TE gap above band 1 of a hexagonal photonic crystal of round holes, with plane group p6mm

Light in the plane of an infinite crystal obeys −∇·(∇H/ε) = (2πν)² H, for the field perpendicular to the plane, where ν is 1 over the vacuum wavelength. The cell is spanned by two unit vectors 120° apart. With centres in fractional coordinates, ε = 1 in a disc of radius 0.46 centred at (0, 0); and ε = 4 elsewhere. Bound max ν₁(k) and min ν₂(k) over the Brillouin zone.

Bounds, including that on |k|, are rounded outwards (lower ones down, upper ones up). So are the percentages that bound gap/midgap, which come from the printed bounds on ν.

Wave vectors are listed in the reciprocal basis, so exp(2πi G·r) is periodic for integers G = (h, j), and |G|² = (4/3)[h² + hj + j²]. The discs fill f = π×0.46²/(√3/2) ≈ 0.7676 of the cell. So 1/ε has mean 0.8257 and Fourier coefficients 0.75 × f F S, where F = 2J₁(x)/x at x = 2π|G| × radius, and S is the mean of exp(−2πi G·r) over the centres. These are the first few, with each entry calculated from unrounded values:

G | G² | x | F | S | coefficient
(1, 0) | 4/3 | 3.34 | 0.123 | 1 | 0.0708
(1, 1) | 4 | 5.78 | −0.109 | 1 | −0.0625
(2, 0) | 16/3 | 6.67 | −0.031 | 1 | −0.0177
(2, 1) | 28/3 | 8.83 | 0.059 | 1 | 0.0341
(3, 0) | 12 | 10.01 | 0.008 | 1 | 0.0046
(2, 2) | 16 | 11.56 | −0.040 | 1 | −0.0230
(3, 1) | 52/3 | 12.03 | −0.037 | 1 | −0.0212

Write [g] for a function's matrix in the kept plane waves. Ritz's method, with [1/ε], gives upper bounds. By Cauchy–Schwarz, multiplication by a positive g is at least the operator that is [1/g]⁻¹ on those waves and 0 on the rest. Apply that to g = 1/ε − 1/c, with a constant c > 4. The omitted waves then decouple and see ε = c. So replacing [1/ε] by 1/c + [1/g]⁻¹ gives lower bounds, so long as each omitted wave has |k + G|² ≥ cν².

For example, at k = (1/2, 0) keep the two waves with |k + G|² = 1/3, the next having 1. The better standing wave puts 0.7676 − 0.0944 of its squared gradient in the discs, so ν₁² ≤ (1/3)×(0.6732/1 + 0.3268/4), or ν₁ ≤ 0.502. For ν = 0.369, c ≈ 7.344, and the replacement's smaller eigenvalue is 1/c + 1/(0.6732×1.1576 + 0.3268×8.7847) ≈ 0.4101, at least ν²/|k|² ≈ 0.4085. So ν₁ ≥ 0.369 there.

Symmetry and time reversal leave 1/12 of the zone, a triangle with corners Γ = (0, 0), M = (1/2, 0) and K = (1/3, 1/3). There |k| ≤ 0.667, so c = (least omitted |G| − 0.667)²/0.96², rounded down, serves up to ν = 0.96. The usual inverse rule, [ε]⁻¹, is the limit c → ∞, which has no such guarantee. Where a coarse search puts the edges:

waves | next G² | c | ν₁ at K | ν₂ at M | ν₂ by the inverse rule | time
19 | 28/3 | 6.18 | [0.443, 0.552] | [0.516, 0.545] | 0.527 | 6 ms
61 | 76/3 | 20.6 | [0.473, 0.522] | [0.532, 0.543] | 0.533 | 11 ms
199 | 76 | 70.3 | [0.477, 0.495] | [0.5352, 0.5405] | 0.535 | 65 ms
595 | 676/3 | 223 | [0.4780, 0.4876] | [0.5366, 0.5396] | 0.537 | 0.7 s

With 595 waves, the symmetry points and corners have:

k | vacuum ν² | ν₁ | ν₂
Γ | 0, 4/3 (×6) | [0.000, 0.001] | [0.900, 0.912]
M | 1/3 (×2) | [0.426, 0.435] | [0.536, 0.540]
K | 4/9 (×3) | [0.478, 0.488] | [0.596, 0.602]

The quadratic form is convex in k. So on a triangle, the top Ritz value in the centre's lowest state is greatest at a corner, and bounds ν₁ from above. Five triangles give ν₁ ≤ 0.528:

corners | its ν there
Γ, M, (1/6, 1/6) | 0.118, 0.491, 0.280
(1/6, 1/6), (1/3, 1/12), (1/4, 1/4) | 0.282, 0.365, 0.412
(1/4, 1/4), (1/3, 1/12), (1/3, 5/24) | 0.411, 0.366, 0.443
(1/4, 1/4), (1/3, 5/24), K | 0.419, 0.442, 0.519
(1/3, 1/12), M, K | 0.388, 0.453, 0.528

For ν₂, take the lower-bound form, replace it by its tangent in k at the centre, and add a large penalty, of rank one, on its own lowest state there. The least eigenvalue is then at most ν₂², and concave in k, so it's least at a corner. Five triangles give ν₂ ≥ 0.488:

corners | its ν there
Γ, (1/4, 0), (1/6, 1/6) | 0.877, 0.714, 0.707
(1/6, 1/6), (1/3, 1/12), K | 0.703, 0.607, 0.517
(1/4, 0), (1/3, 1/12), (1/6, 1/6) | 0.716, 0.607, 0.716
(1/4, 0), M, (1/3, 1/12) | 0.705, 0.488, 0.612
(1/3, 1/12), M, K | 0.592, 0.511, 0.536

Now bisect the worst cell repeatedly, each half keeping its parent's bound if that is better.

triangles | max ν₁ ≤ | min ν₂ ≥ | gap/midgap ≥ | time
1 + 1 | 0.559 | 0.459 | not proved | 0.4 s
5 + 5 | 0.528 | 0.488 | not proved | 2.5 s
20 + 20 | 0.489 | 0.535 | 8.9% | 8.2 s
80 + 80 | 0.488 | 0.536 | 9.3% | 35 s

So 0.488 < ν < 0.536 has no TE mode. Conversely ν₁ ≥ 0.478 at K and ν₂ ≤ 0.5396 at M, which encloses both edges and limits the ratio to 12.2%. Before rounding, the cutoff's uncertainty in those two levels makes up nearly all of the enclosures' combined width. Those two Ritz states hold 58% and 7.5% of their electric energy where ε = 4.

TM modes fill this gap: band 2 runs from below 0.462 at M to above 0.685 at Γ.

With 301 waves and other sizes:

radius | max ν₁ | min ν₂
0.385 | [0.391, 0.397] | [0.477, 0.484]
0.435 | [0.438, 0.449] | [0.518, 0.524]
0.485 | [0.535, 0.563] | [0.550, 0.555]